Closing an energy window from both sides: the valence electrons of CoH₂⁺ with its Co–H2 and Co–H3 bonds stretched to 2.20 Å

CoH₂⁺, bent to 120°, with its Co–H2 and Co–H3 bonds stretched from 1.55 to 2.20 Å. It lies in the yz plane. We keep 10 electrons in 8 localized ROHF/def2-SVP orbitals of the quintet, and freeze the other 18. Filled in the mean field: 1 = d(Co), 2 = dyz(Co), 3 = σ(H2–Co–H3). Half filled: 4 = dxy(Co), 5 = dxz(Co), 6 = d′(Co), 7 = s(H2) − s(H3). Empty: 8 = σ*(H2–Co–H3).

H = Σ h_pq E_pq + ½ Σ (pq|rs)(E_pq E_rs − δ_qr E_ps), where E_pq = a_p†a_q + b_p†b_q, and a and b annihilate up and down electrons. Our bounds are for this finite model, defined by these rounded integrals, with h_pq = h_qp, (pq|rs) = (qp|rs) = (rs|pq) and all others zero. Repulsion integrals under 3 were replaced by their mean field. All energies are in millihartree.
h11 = −7223, h22 = −7202, h33 = −3359, h44 = −7296, h55 = −7284, h66 = −7277, h77 = −3007, h88 = −3120, h13 = 24, h16 = −1, h18 = −167, h27 = −386, h36 = 261, h38 = 474, h68 = −101
(11|11) = 971, (11|22) = 879, (11|33) = 313, (11|44) = 928, (11|55) = 931, (11|66) = 892, (11|77) = 267, (11|88) = 319, (22|22) = 958, (22|33) = 318, (22|44) = 901, (22|55) = 901, (22|66) = 932, (22|77) = 275, (22|88) = 319, (33|33) = 309, (33|44) = 317, (33|55) = 313, (33|66) = 318, (33|77) = 318, (33|88) = 287, (44|44) = 996, (44|55) = 918, (44|66) = 917, (44|77) = 271, (44|88) = 320, (55|55) = 995, (55|66) = 913, (55|77) = 266, (55|88) = 319, (66|66) = 989, (66|77) = 273, (66|88) = 319, (77|77) = 349, (77|88) = 297, (88|88) = 288
(12|12) = 43, (13|13) = 3, (14|14) = 28, (15|15) = 26, (16|16) = 44, (18|18) = 6, (23|23) = 6, (24|24) = 38, (25|25) = 38, (26|26) = 21, (27|27) = 10, (28|28) = 5, (34|34) = 4, (35|35) = 3, (36|36) = 6, (37|37) = 146, (38|38) = 63, (45|45) = 39, (46|46) = 38, (48|48) = 4, (56|56) = 39, (58|58) = 4, (68|68) = 5, (78|78) = 87
(11|18) = 28, (11|27) = 63, (11|36) = −35, (11|38) = −77, (11|68) = 15, (22|18) = 26, (22|27) = 70, (22|36) = −38, (22|38) = −73, (22|68) = 16, (33|13) = −4, (33|18) = 3, (33|27) = −5, (33|36) = −3, (33|38) = 28, (33|68) = 6, (44|16) = 20, (44|18) = 28, (44|27) = 64, (44|36) = −38, (44|38) = −76, (44|68) = 17, (55|16) = −19, (55|18) = 27, (55|27) = 65, (55|36) = −35, (55|38) = −77, (55|68) = 14, (66|18) = 26, (66|27) = 67, (66|36) = −40, (66|38) = −75, (66|68) = 18, (77|13) = −5, (77|27) = −11, (77|38) = 64, (77|68) = 8, (88|18) = 3, (88|36) = −3, (88|38) = 23, (88|68) = 4
(12|17) = 4, (12|37) = 4, (12|45) = −20, (13|18) = −4, (14|25) = 11, (14|46) = −10, (15|24) = 9, (15|56) = 9, (17|37) = −5, (18|27) = 3, (23|28) = −3, (23|37) = −18, (23|78) = −11, (24|47) = 4, (24|56) = 17, (25|46) = −17, (25|57) = 4, (27|36) = −4, (27|38) = −14, (28|37) = −9, (28|78) = −6, (34|46) = −3, (34|48) = −4, (35|58) = −3, (36|38) = 6, (36|68) = −4, (37|45) = −3, (37|67) = 3, (37|78) = 98, (38|68) = 3, (67|78) = 4

We want a narrow window on the energy E of the lowest quintet. Is the lower bound or the trial state more at fault? The variational 2-RDM (two-electron reduced density matrix) lower bound, or bootstrap, is a semidefinite program. Its unknowns are the one- and two-body moments (expectation values), and it minimizes ⟨H⟩ under conditions that the true state meets. The moments that it finds, the minimizer, need not be those of any state. They can be taken real, and averaged over spin rotations and the changes of orbitals' signs that leave H unchanged. For an open shell, averaging over rotations makes the program smaller but the bound weaker. We start with the sum rules ⟨N⟩ = 10, ⟨E_pq N⟩ = 10⟨E_pq⟩ and ⟨S²⟩ = 6, and with ⟨O†O⟩ ≥ 0 for every O that removes two electrons (the P condition), adds two (Q) or moves one (G). At each step we try further conditions, going on to larger ones, up to a limit, if none gains much. We shortlist them by their results, and from that list keep the cheapest that gains at least three quarters as much as the best. We then try some larger trial states, and take the smallest that would gain more than that condition did. As if full CI were out of reach, we allow at most 357 coefficients.

For orbital 1, say, α1 = a1†a1, β1 = b1†b1, α1′ = 1 − α1, n1 = E11, m1 = 2 − n1, q1 = n1 − 1, S1 is its spin, and z1, s1 and d1 project on zero, single and double occupation. A configuration lists the number of electrons in each orbital. The upper bound comes from a cheap configuration-interaction (CI) trial state, here CI in the configurations 22211110, 22111111, 22011112, 21111121, 21111220, 11222110, 22011211, 21211102, 02211112 and 20211112, at −34641.943. Its main configurations, with their weights rounded down, are 22211110 87.6%, 22111111 9.4%, 22011112 2.6%, 21111220 0.06%, 11222110 0.05%, 21111121 0.03%. We start from the minimizer's likeliest configuration, and add others, now and later, in order of their gains in perturbation theory. Numbers are computed in floating point unless they are called proved. Proved bounds are rounded outwards. Unproved energies and gains can be off by 1 in their last digit, as we round them so that they add up. Working uses the printed numbers, an expectation value given without working uses the unrounded moments, and a 0 may be a small number rounded.

Step 1. P, Q and G give −34679.392, which leaves a gap of 37.449. We show a few of the moments, rounded, in units of 10⁻⁴. We mostly pick ones that differ a lot from the trial state's, or that a test below depends on.
moment | meaning | trial state | minimizer
m1 | holes in d(Co) | 6 | 5802
m2 | holes in dyz(Co) | 17 | 5410
s5 | dxz(Co) singly occupied | 9994 | 5994
m1q4 | holes in d(Co) times excess electrons in dxy(Co) | 6 | 3741
m1q5 | holes in d(Co) times excess electrons in dxz(Co) | 6 | 3942
E61 | an electron from d(Co) to d′(Co) | 0 | 26
E42E56 | electrons from dyz(Co) to dxy(Co) and from d′(Co) to dxz(Co) | 0 | −1140
Against the trial state, the minimizer changes the terms of H that move no electrons by +34.19. Among the others, it saves most on moving an electron from d(Co) to d′(Co) (−12.06), then two electrons from dyz(Co) and d′(Co) to dxy(Co) and dxz(Co) (−7.75), then two electrons from dyz(Co) and dxy(Co) to d(Co) and dxz(Co) (−7.59).

Erdahl's T1 condition is ⟨O†O + OO†⟩ ≥ 0 for any sum O of products of three annihilators. The three-body terms cancel. T2 is like T1, but for products of a creator followed by two annihilators. The negative eigenvalues of the whole T1 matrix, over spin orbitals, add up to −6521 in those units, with most weight on products of the orbitals 378 (15%), 358 (11%), 348 (10%) and 478 (9%). Those of T2 add up to −43615, led by 8†78 (4%), 8†38 (4%), 8†58 (2%) and 2†38 (2%).

To find the numbered tests, we scan thousands of simple inequalities at the minimizer, and pick a few that it breaks, favouring short ones with a large estimated gain.

(1) X = α4 + β4 + β5 − α1′ − β1′ − 1 takes integer values, so X(X − 1) ≥ 0.
⟨½X(X − 1)⟩ = ⟨1 + 2 α1′ + 2 β1′ − α4 − β4 − β5 + α1′β1′ − α1′α4 − β1′α4 − α1′β4 − β1′β4 − α1′β5 − β1′β5 + α4β4 + α4β5 + β4β5⟩ = 10000 + 2(2901) + 2(2901) − 6856 − 6856 − 7002 + 3 − 2214 − 2558 − 2558 − 2214 − 2591 − 2281 + 3713 + 4450 + 5042 = −318, which is impossible. The trial state gives 0.2.

(2) X = q4 + q5 − m1, the electrons in d(Co), dxy(Co) and dxz(Co) less 4, takes integer values, so X² ≥ X.
⟨X⟩ = ⟨q4 + q5 − m1⟩ = 3712 + 4004 − 5802 = 1914
⟨X²⟩ = ⟨2 + m1 + 2 z1 − s4 − s5 − 2 m1q4 − 2 m1q5 + 2 q4q5⟩ = 20000 + 5802 + 2(3) − 6286 − 5994 − 2(3741) − 2(3942) + 2(1267) = 696
⟨½X(X − 1)⟩ = ½(696) − ½(1914) = −609, which is impossible. The trial state gives 0.2.

T2′ extends T2 by letting each of its two squares add its own single annihilators, on any of the same orbitals, to O. Braces limit O to some orbitals. Three sets in braces give the orbitals for each of O's three factors. We can ask that a few orbitals have a positive reduced density matrix, with only the electron numbers and spins that the other orbitals can complete. Its higher moments are new unknowns, shared with any other condition on those orbitals.
A condition's cost is its number of Lagrange multipliers: one for an equation or inequality, and r(r + 1)/2 for each spin block with r rows, which makes 6304 for P, Q and G. Its least eigenvalue is that of its matrix at the current minimizer, in the moments' units, with a row for each distinct product of operators. Its gain is the rise in the bound when we add it and solve again. A density matrix has a row for each allowed state. Higher moments are chosen to make the least eigenvalue as large as possible, even where kept conditions share them.
To search for good orbitals for a type of condition, we estimate the gains of many choices, solve with up to three of the most promising, and list the best. Other candidates may just take the orbitals of a numbered test. In all we solve with 10 conditions, and list 7.
condition | cost | least eigenvalue | gain
(1) alone | 1 | – | 0.819
(2) for every choice of orbitals | 56 | – | 1.884
density matrix of {1,4,5} | 77 | −13 | 2.051
density matrices of {3,7,8}, {4,7,8}, {5,7,8} and {6,7,8} | 308 | −57 | 3.019
T2′ on {3,7,8} | 606 | −239 | 0.896
T1 on {3,4,6,7,8} | 875 | −285 | 2.000
T2 on {3,4,8}†{3,8}{2,3,5,7} | 1266 | −388 | 1.331
We keep the density matrices of {3,7,8}, {4,7,8}, {5,7,8} and {6,7,8}, and the gap falls to 34.430.

We can also lower the upper bound. The trial state has 18 coefficients, one for each spin-adapted configuration, and we try some with more.
trial state | coefficients | fall in energy
the same CI with 22111012 and 12211111 added | 24 | 0.190
the same CI with 22111012, 12211111, 21011122, 12111112, 22211011, 11122111, 21211201 and 22111210 added | 38 | 0.395
CISD (up to two electrons moved from 22211110) | 188 | 0.322
multireference CISD (up to two electrons moved from 22211110 or 22111111) | 326 | 0.487
The condition gained more, so the trial state stays.

Step 2.
moment | meaning | trial state | minimizer
m1 | holes in d(Co) | 6 | 5662
m2 | holes in dyz(Co) | 17 | 5599
m1q5 | holes in d(Co) times excess electrons in dxz(Co) | 6 | 3838
m2q6 | holes in dyz(Co) times excess electrons in d′(Co) | 7 | 4273
E61 | an electron from d(Co) to d′(Co) | 0 | 57

The negative eigenvalues of T1 add up to −3148, led by 138 (21%), 238 (18%), 178 (9%) and 378 (7%). Those of T2 add up to −31232, led by 1†26 (3%), 5†38 (2%), 5†26 (2%) and 4†26 (2%).

(3) X = m1 + q6 − m2 takes integer values, so X² ≥ X.
⟨X⟩ = ⟨m1 + q6 − m2⟩ = 5662 + 3892 − 5599 = 3955
⟨X²⟩ = ⟨1 + m1 + m2 + 2 z1 + 2 z2 − s6 − 2 m1m2 + 2 m1q6 − 2 m2q6⟩ = 10000 + 5662 + 5599 + 2(5) + 2(14) − 6091 − 2(3677) + 2(1558) − 2(4273) = 2424
⟨½X(X − 1)⟩ = ½(2424) − ½(3955) = −765.5, which is impossible. The trial state gives 4.3.

(4) X = α4 + α5 + β5 − α1′ − β1′ − 1 takes integer values, so X(X − 1) ≥ 0.
⟨½X(X − 1)⟩ = ⟨1 + 2 α1′ + 2 β1′ − α4 − α5 − β5 + α1′β1′ − α1′α4 − β1′α4 − α1′α5 − β1′α5 − α1′β5 − β1′β5 + α4α5 + α4β5 + α5β5⟩ = 10000 + 2(2831) + 2(2831) − 6801 − 6934 − 6934 + 5 − 2153 − 2492 − 2223 − 2527 − 2527 − 2223 + 4985 + 4360 + 3871 = −269, which is impossible. The trial state gives 0.2.

Doublet or quartet limits O to that spin.
We solve with 11 conditions, and list 8.
condition | cost | least eigenvalue | gain
density matrix of {1,2,6} | 77 | −30 | 1.202
density matrix of {1,4,5} | 77 | −12 | 1.916
T2′ on {1,2} | 81 | 335 | 0.000
(3) for every choice of orbitals | 168 | – | 0.958
(4) for every choice of orbitals | 168 | – | 1.764
T2 on {1,4,6}†{2,5}{4,6} | 378 | −360 | 0.722
density matrices of {1,2,5,6} and {1,4,5,6} | 874 | −20 | 7.351
quartet T2 on {1,2,3,4,5} | 1275 | 567 | 0.000
We keep the density matrices of {1,2,5,6} and {1,4,5,6}, and the gap falls to 27.079.

trial state | coefficients | fall in energy
the same CI with 22111012 and 12211111 added | 24 | 0.190
the same CI with 22111012, 12211111, 21011122, 12111112, 22211011, 11122111, 21211201 and 22111210 added | 38 | 0.395
CISD (up to two electrons moved from 22211110) | 188 | 0.322
multireference CISD (up to two electrons moved from 22211110, 22111111 or 22011112) | 332 | 0.634
The condition gained more, so the trial state stays.

Step 3. The unit is now 10⁻³.
moment | meaning | trial state | minimizer
m1 | holes in d(Co) | 1 | 546
m2 | holes in dyz(Co) | 2 | 575
m1n8 | holes in d(Co) times electrons in σ*(H2–Co–H3) | 0 | 171
S1·S7 | spin correlation of d(Co) and orbital 7 | 0 | 116
E52E46 | electrons from dyz(Co) to dxz(Co) and from d′(Co) to dxy(Co) | 0 | 185
Against the trial state, the minimizer changes the terms of H that move no electrons by +37.49. Among the others, it saves most on moving two electrons from dyz(Co) and d′(Co) to dxy(Co) and dxz(Co) (−12.61), then two electrons from dyz(Co) and dxy(Co) to d(Co) and dxz(Co) (−9.14), then an electron from dyz(Co) to orbital 7 (−7.18).

The negative eigenvalues of T1 add up to −345, led by 138 (20%), 178 (13%), 238 (8%) and 378 (6%). Those of T2 add up to −2861, led by 5†38 (2%), 7†18 (2%), 2†38 (2%) and 3†35 (2%).

(5) This tests the spins and occupations of d(Co), σ(H2–Co–H3) and σ*(H2–Co–H3) with the T1 operators u = a1b3a8, v = b1a3a8 and w = a3b3a8, writing (u,v) for ⟨u†v + vu†⟩.
(u,u) = ⟨α1β3α8 + α1′β3′α8′⟩ = ⟨α8 + α1′β3′ − α1′α8 − β3′α8⟩ = 94 + 25 − 32 − 74 = 13
(v,v) = ⟨β1α3α8 + β1′α3′α8′⟩ = ⟨α8 + β1′α3′ − β1′α8 − α3′α8⟩ = 94 + 25 − 53 − 62 = 4
(w,w) = ⟨α3β3α8 + α3′β3′α8′⟩ = ⟨α8 + α3′β3′ − α3′α8 − β3′α8⟩ = 94 + 46 − 62 − 74 = 4
(u,v) = ⟨−a1†b3†b1a3⟩ = 19
(u,w) = ⟨−a3†a1β3′ + a3†a1α8⟩ = −3 + 1 = −2
(v,w) = ⟨b3†b1α3′ − b3†b1α8⟩ = 3 − (−2) = 5
For O = 2u − 2v + w, (O,O) = 4(13) + 4(4) + 4 − 8(19) + 4(−2) − 4(5) = −108, which is impossible. The trial state gives 191.

(6) While d(Co) holds one electron, the other orbitals have spin 3/2 or 5/2, to make 2 in all. Then S1·S = ½(S² + S1² − (S − S1)²) is 3/2 or −1. So S1·S ≤ (3/2) s1.
⟨S1·S⟩ = ⟨¾ s1 + S1·S2 + S1·S3 + S1·S4 + S1·S5 + S1·S6 + S1·S7 + S1·S8⟩ = ¾(545) + 68 + 28 + 57 + 48 + 104 + 116 + 32 ≈ 862
⟨(3/2) s1 − S1·S⟩ = (3/2)(545) − 862 = −44.5, which is impossible. The trial state gives 0.

We solve with 21 conditions, and list 9. From a long list like this one we also drop some at random, but never the best of all.
condition | cost | least eigenvalue | gain
(6) alone | 1 | – | 0.121
(5) with any coefficients | 6 | −13 | 0.086
(6) for every choice of orbitals | 8 | – | 0.353
T1 on {1,3,8} | 37 | −19 | 0.162
density matrix of {1,4,5} | 77 | 0 | 0.000
T1 on {7,8}{1,2,7}{2,3,6,7} | 735 | −31 | 1.400
T1 on {1,2,3,6,7,8} | 2695 | −34 | 2.806
T2′ on {1,3,7,8} | 2928 | −22 | 0.420
T2′ on {2,4,5,6}†{1,2,5,6}{2,4,5,6} | 6073 | −56 | 8.631
The last addition has cut the gain of the density matrix of {1,4,5} from 1.916 to 0.000. We keep T2′ on {2,4,5,6}†{1,2,5,6}{2,4,5,6}, and the gap falls to 18.448.

trial state | coefficients | fall in energy
CI with a fixed number of electrons in each group of orbitals (3 in {1,5}, 3 in {2,6}, 2 in {3,8}, 2 in {4,7}) | 36 | −0.432
the same CI with 22111012, 12211111, 21011122, 12111112, 22211011, 11122111, 21211201 and 22111210 added | 38 | 0.395
CI with at most four singly occupied orbitals | 280 | −38.019
multireference CISD (up to two electrons moved from 22211110 or 22111111) | 326 | 0.487
The condition gained more, so the trial state stays.

Step 4.
moment | meaning | trial state | minimizer
d8 | σ*(H2–Co–H3) doubly occupied | 27 | 48
m1 | holes in d(Co) | 1 | 493
m2 | holes in dyz(Co) | 2 | 488
S1·S8 | spin correlation of d(Co) and σ*(H2–Co–H3) | 0 | 37
E72 | an electron from dyz(Co) to orbital 7 | 4 | −94

The negative eigenvalues of T1 add up to −406, led by 138 (20%), 178 (10%), 578 (8%) and 277 (7%). Those of T2 add up to −2552, led by 7†18 (3%), 2†38 (2%), 8†18 (2%) and 1†37 (2%).

(7) The spin of d(Co) can couple to σ*(H2–Co–H3) only while that holds one electron, and S1·S8 is −¾ in a singlet and ¼ in a triplet. So S1·S8 ≤ ¼ s8.
⟨¼ s8 − S1·S8⟩ = ¼(94) − 37 = −13.5, which is impossible. The trial state gives 23.7. Mixing in 13.5/37.2 ≈ 36% of the trial state would repair it, so alone it can close at most that much of the gap.

We solve with 14 conditions, and list 9.
condition | cost | least eigenvalue | gain
(7) alone | 1 | – | 0.093
(7) for every choice of orbitals | 56 | – | 0.117
T1 on {1,2,3,7,8} | 875 | −31 | 1.861
T1 on {1,2,3,6,7,8} | 2695 | −35 | 3.351
quartet T2 on {1,2,3,4,6,7,8} | 10878 | −2.8 | 0.012
T2 on {1,2,3,5,6,7,8}†{3,7,8}{2,3,6,7,8} | 12894 | −33 | 3.085
all of T1 | 15792 | −35 | 3.613
quartet T2 | 25200 | −3.3 | 0.038
T2 on {1,2,3,4,5,6,7,8}†{1,3,6,7}{2,3,5,7,8} | 50932 | −38 | 3.594
We keep T1 on {1,2,3,6,7,8}, and the gap falls to 15.097.

trial state | coefficients | fall in energy
the same CI with 22111012, 12211111, 21011122 and 12111112 added | 30 | 0.305
the same CI with 22111012, 12211111, 21011122, 12111112, 22211011, 11122111, 21211201 and 22111210 added | 38 | 0.395
CISD (up to two electrons moved from 22211110) | 188 | 0.322
multireference CISD (up to two electrons moved from 22211110, 22111111 or 22011112) | 332 | 0.634
The condition gained more, so the trial state stays.

We stop here, at our limit of four steps.

These four additions cost 9950. Leaving out each addition in turn would lose 1.724, 1.399, 9.176 and 3.351. For comparison, with the last trial state, P, Q and G would leave 32.515 with all of T1 at a cost of 15792, or 6.939 with all of T2′ at a cost of 164856.

For the member of the multiplet with Sz = S, which S₊ annihilates, instead of the average over rotations, P, Q and G alone would cost 18200 and leave an energy gap of 1.794.

For the conditions that we kept, the Lagrange multipliers write H as a constant plus terms with nonnegative expectation values (a sum-of-squares certificate, too long to print). Rounding them and the trial state, checking in exact arithmetic and rounding the result outwards proves −34657.040 ≤ E ≤ −34641.942.
Evaluating the certificate in the trial state shows where the remaining gap is, rounded so as to add up: 0.307 in P, 1.250 in Q, 2.821 in G, 0.154 in the density matrices of {3,7,8}, {4,7,8}, {5,7,8} and {6,7,8}, 0.050 in the density matrices of {1,2,5,6} and {1,4,5,6}, 8.392 in T2′ on {2,4,5,6}†{1,2,5,6}{2,4,5,6} and 2.123 in T1 on {1,2,3,6,7,8}. Full CI, which is affordable here, gives −34642.585, so 0.642 of the gap is the trial state's own error.